Band bottom of a face-centred cubic array of quantum dots with space group Fd3̄m

A particle in the infinite continuum has H = −∇²/(4π²) + V. The cell is spanned by perpendicular vectors of length 1, with extra translations (0, 1/2, 1/2), (1/2, 0, 1/2) and (1/2, 1/2, 0). With centres in fractional coordinates, V = −12 in balls of radius 0.13 centred at (1/8, 1/8, 1/8) and (3/8, 3/8, 7/8); and V = 0 elsewhere. Bound its least energy E₀.

Bounds are rounded outwards (lower ones down, upper ones up), and each term in a sum's upper bound is rounded up. Percentage widths come from the printed numbers.

The balls fill f = 8×(4π/3)×0.13³ ≈ 0.073622 of the cell. So ⟨V⟩ ≈ −0.8835, its variance is σ² ≈ 9.821, and −12 ≤ E₀ ≤ −0.88. Wave vectors are listed in the reciprocal basis, so exp(2πi G·r) is periodic for integers G = (h, j, l) that are all even or all odd, and |G|² = h² + j² + l². The ground state is periodic, and every wave but the constant has kinetic energy t = |G|² ≥ 3. Temple's bound fails, since 3 − 12 doesn't exceed ⟨V⟩. Capping all those t at 3 lowers H to 3 + V minus 3 times the projector on the constant. So E is a lower bound if 3 + V − E is positive, with harmonic mean at least 3. At E = −9.29 that mean is 1/(0.073622/0.29 + 0.926378/12.29) ≈ 3.037.

The Fourier coefficients are V(G) = V f F S, where F = 3(sin x − x cos x)/x³ at x = 2π|G| × radius, and S is the mean of exp(−2πi G·r) over the centres. Let w sum |V(G)|² over a set of equivalent G, so that by Parseval the w total σ². Among the first shells, it vanishes for (2, 0, 0), (2, 2, 2) and (4, 2, 0). Off the constant, H ≥ t − 12, so by the Schur complement any E below −9 with Σ w/(t − 12 − E) ≤ ⟨V⟩ − E is a lower bound. Try E = −9.28, with F and w calculated from unrounded values:

G | count | t | x | F | S | w | w/(t − 2.72) ≤
(1, 1, 1) | 8 | 3 | 1.41 | 0.814 | −0.707 | 2.0668 | 7.382
(2, 2, 0) | 12 | 8 | 2.31 | 0.559 | −1 | 2.922 | 0.554
(3, 1, 1) | 24 | 11 | 2.71 | 0.434 | −0.707 | 1.767 | 0.214
(4, 0, 0) | 6 | 16 | 3.27 | 0.268 | −1 | 0.336 | 0.026
(3, 3, 1) | 24 | 19 | 3.56 | 0.189 | 0.707 | 0.335 | 0.021

The remaining 2.39, or 24% of σ², has t ≥ 24 and adds at most 0.113. The total, 8.310, is under ⟨V⟩ − E ≥ 8.396, so E₀ ≥ −9.28, which beats −9.29.

In real space, cut out a ball of radius 0.216 around each dot, with a free (Neumann) wall, which can only lower the energy. These don't overlap, and H ≥ 0 between them. At E = −5.21 the radial solution sin(qr)/r has q ≈ 16.372, no node, and u′/u ≈ −17.90 at r = 0.13. The outer solution, with decay rate 14.342 and no slope at the wall, has the lower value −17.96 there. Joined, they make a positive u with Hu ≥ Eu, so E₀ ≥ −5.21, which is better than −9.28.

Now keep all waves below t = Λ, and write [g] for a function's matrix in them. Schur's bound subtracts ([V²] − [V]²)/(Λ − 12 − E) from [V]. Capping the kinetic energy at Λ replaces [V] by [1/(Λ + V − E)]⁻¹ − Λ + E, since a positive g is at least [1/g]⁻¹. Either way, E is a lower bound if t plus that matrix has no eigenvalue below E.

waves | Λ | Ritz (upper) | Schur | capped | width/(⟨V⟩ − E₀) | time
1 | 3 | −0.88 | −10.07 | −9.29 | 223% | 5 ms
15 | 8 | −1.93 | −9.02 | −6.44 | 120% | 6 ms
59 | 16 | −3.99 | −6.20 | −5.22 | 33% | 10 ms
169 | 32 | −4.59 | −4.92 | −4.86 | 7.2% | 43 ms
411 | 56 | −4.61 | −4.77 | −4.75 | 3.7% | 0.3 s
965 | 99 | −4.655 | −4.705 | −4.702 | 1.2% | 2.2 s

So −4.702 ≤ E₀ ≤ −4.655. The table's percentages take ⟨V⟩ − E₀ as 3.7715. From 169 waves on, the width falls about as Λ^−1.5. The Ritz state has kinetic energy 4.2, and 74% of its weight in the balls, which fill 7.4%.

Second-order perturbation theory has Σw/t ≈ 0.689 + 0.365 + 0.161 + 0.021 + 0.018, plus at most 0.100. Its energy, in [−2.24, −2.13], is provably too high.

At other strengths:

V scaled by | ⟨V⟩ | capped, one wave | E₀ from 411 waves
−1 | 0.88 | 0.17 | [0.348, 0.358]
0.25 | −0.22 | −0.82 | [−0.339, −0.335]
1 | −0.88 | −9.29 | [−4.75, −4.61]
4 | −3.53 | −45.24 | [−37.88, −37.12]